Effective mass along ∇x from the ground state's density, in a rectangular lattice with plane group p2mg

In the infinite continuum, H = −∇² + (∇²√ρ)/√ρ has ground state √ρ, where

ρ = 1 − 0.8 C₁ + 0.5 C₂
C₁ = sin x sin y
C₂ = cos 2x cos y

The coordinates are the phases of the reciprocal basis vectors, in which ∇² = ∂x² + 1.5∂y². For small k along ∇x the lowest band is φ|k|². Bound φ = m/m*, which is also a mean-field condensate's superfluid fraction at this density.

Bounds are rounded outwards (lower ones down, upper ones up). Percentages come from the printed numbers.

For periodic u, the state √ρ exp(iκ(x + u)) has energy κ²J, where J = ⟨ρ|∇(x + u)|²⟩ is a mean over the cell. The best u is exact to order κ², so φ = min J. Subdividing the cell proves 0.05 ≤ ρ ≤ 1.95, so φ ≥ 0.05. By Cauchy–Schwarz, any conserved current also gives a lower bound. A uniform one gives φ ≥ 1/⟨1/ρ⟩ ≥ 0.65, and straight streamlines (Leggett) the mean of each line's harmonic mean, φ ≥ 0.69. At fixed x, ρ averages to 1, so no u(x) improves on φ ≤ 1.

Any u has a residual r = ∇·ρ∇(x + u), and correcting it would lower J by exactly ⟨r (−∇·ρ∇)⁻¹ r⟩. Replacing ρ there by its extremes puts the minimum between J − R/0.05 and J − R/1.95, where R = ⟨r (−∇²)⁻¹ r⟩. These eight waves are needed, with −∇²f = tf:

wave | t | mean square
f₁ = cos x sin y | 2.5 | 1/4
f₂ = sin 2x cos y | 5.5 | 1/4
f₃ = sin 2x | 4 | 1/2
f₄ = cos x sin 2y | 7 | 1/4
f₅ = sin 2x cos 2y | 10 | 1/4
f₆ = cos 3x sin 2y | 15 | 1/4
f₇ = sin 4x | 16 | 1/2
f₈ = sin 4x cos 2y | 22 | 1/4

∇x·∇C₁ = f₁ and ∇x·∇C₂ = −2 f₂. So u = 0 has r = −0.8 f₁ − f₂ and R = 0.8²×(1/4)/2.5 + 1²×(1/4)/5.5 ≈ 0.10945, giving −1.19 ≤ φ ≤ 0.95, which gains nothing from below. Next vary u in f₁ and f₂.

−∇·(C₁∇f₁) = (1/2) f₃ − (5/4) f₅
−∇·(C₂∇f₁) = (1/2) f₄ + (3/2) f₆
−∇·(C₁∇f₂) = (5/4) f₄ − (9/4) f₆
−∇·(C₂∇f₂) = 2 f₇ + (11/4) f₈

With coefficients c₁ and c₂, J = 1 + 0.4 c₁ + 0.5 c₂ + 0.625 c₁² + 1.375 c₂². Near its minimum, u = −0.32 f₁ − 0.18 f₂ has J ≈ 0.891 and
r = −0.01 f₂ − 0.128 f₃ − 0.1 f₄ + 0.32 f₅ + 0.564 f₆ + 0.18 f₇ + 0.2475 f₈.
Then R ≈ 0.0120 (its largest parts being 44% from f₆, 21% from f₅ and 17% from f₃), so 0.65 ≤ φ ≤ 0.89. The best u has the symmetry of ∇x·∇ρ, and all such waves up to a cutoff give:

symmetrized waves in u | J ≤ | φ ≥ | φ ≤ | width/(1 − φ) | time
3 with t ≤ 5.5 | 0.89 | 0.67 | 0.89 | 172% | 0.5 ms
7 with t ≤ 14.5 | 0.89 | 0.72 | 0.89 | 133% | 0.3 ms
16 with t ≤ 28 | 0.875 | 0.849 | 0.874 | 20% | 17 ms
37 with t ≤ 62.5 | 0.8723 | 0.8697 | 0.8723 | 2.0% | 0.6 ms
82 with t ≤ 135 | 0.87200 | 0.87176 | 0.87199 | 0.18% | 0.8 ms
181 with t ≤ 294 | 0.871959 | 0.871947 | 0.871959 | 0.0094% | 2 ms
399 with t ≤ 636 | 0.87195712 | 0.87195696 | 0.87195712 | 0.00012% | 38 ms

So 1.14684538 ≤ m*/m ≤ 1.14684560. Second order in ρ − 1 gives 1 − 0.10945, which is provably too high, by about 15% of 1 − φ. Along ∇y, φ lies in [0.861, 0.862], so that direction is heavier.

Changing the modulation gives:

ρ | second order | certified φ
1 − 0.4 C₁ + 0.25 C₂ | 0.973 | [0.971, 0.972]
1 + 0.5 C₂ | 0.955 | [0.952, 0.953]
1 − 0.8 C₁ | 0.936 | [0.929, 0.930]